Proving the ground-state spin of an octahedral d⁷ complex as the hopping varies

The cluster has seven orbitals and 11 electrons, with model parameters in eV:
- ion A: orbitals xz, yz, xy, z² and x²−y² at ε = −15.6, with z² and x²−y² raised by 2; U = 4, J = 0.6
- ligand L: orbitals z² and x²−y² at ε = 0; no interaction
Each atom has Σ εᵢnᵢ + U Σ nᵢ↑nᵢ↓, plus Kanamori's (U − 5J/2)nᵢnⱼ − 2J Sᵢ·Sⱼ + J(c†ᵢ↑c†ᵢ↓cⱼ↓cⱼ↑ + h.c.) for each pair of its orbitals. The hopping −t Σσ (c†ᵢσ cⱼσ + h.c.) has t = 2.55 for A(z²)–L(z²) and A(x²−y²)–L(x²−y²). Ligand orbitals are named after the d orbitals whose symmetry they share.

Let H(λ) be this Hamiltonian with every hopping multiplied by λ. E(S) is the finite model's lowest energy with 11 electrons and total spin S. Which spin is lowest at each point of 0.2 ≤ λ ≤ 0.6?

Lower bounds are rounded down, intervals where the spin is proved are rounded inwards, and those that contain a crossing outwards. Percentages come from the printed intervals.

Values on a grid prove nothing in between, but each E is a minimum of functions linear in λ, and so is concave. It therefore lies above the chord through any two lower bounds, between their points, and below the straight line ⟨H(λ)⟩ of any one trial state, whose slope is that state's hopping energy per unit λ. The lower bounds below come from verified Cholesky factorizations (the numbers of multiplets are 112 for S = 1/2 and 35 for S = 3/2; 0.07 s in all), and the lines from the lowest state at each point, rounded upwards.

λ | E(1/2) ≥ | line above E(1/2) | E(3/2) ≥ | line above E(3/2)
0.2 | −50.5693 | −50.237 − 1.661λ | −50.6860 | −50.5154 − 0.8529λ
0.3 | −50.7725 | −50.0559 − 2.3882λ | −50.7916 | −50.4152 − 1.2544λ
0.32 | −50.8216 | −50.0143 − 2.5225λ | −50.8175 | −50.3912 − 1.3317λ
0.6 | −51.7540 | −49.3387 − 4.0254λ | −51.3297 | −49.9582 − 2.2857λ

The lines above E(1/2) from λ = 0.32 and 0.6 meet at λ ≈ 0.44953, at a height of −51.1482. The rival chord, under E(3/2), is at −51.0544 there and clears both ends too, so S = 1/2 on that whole interval. Between λ = 0.2 and 0.3, the chord under E(1/2) minus the line −50.5154 − 0.8529λ above E(3/2) goes from 0.11668 to −0.00123, which gives S = 3/2 from 0.2 up to 0.298. Between λ = 0.32 and 0.3, the chord under E(3/2) minus the line −50.0143 − 2.5225λ above E(1/2) goes from 0.0040 to −0.02055, which gives S = 1/2 from 0.32 down to 0.3168. The points were chosen one at a time, each near the middle of a long stretch that was still open. Using every interval's chords and the lines from its two ends, they decide this much:

point added | proved | share of the range left open
0.2 and 0.6 | S = 3/2 on (0.2, 0.255); S = 1/2 on (0.425, 0.6) | 43%
0.3 | S = 3/2 on (0.2, 0.309); S = 1/2 on (0.333, 0.6) | 6.0%
0.32 | S = 3/2 on (0.2, 0.3162); S = 1/2 on (0.3168, 0.6) | 0.15%

The quartet and the doublet cross somewhere in 0.3162 ≤ λ ≤ 0.3168. At λ = 0.32 their lines' slopes are −1.3317 and −2.5225, so raising λ favours the doublet.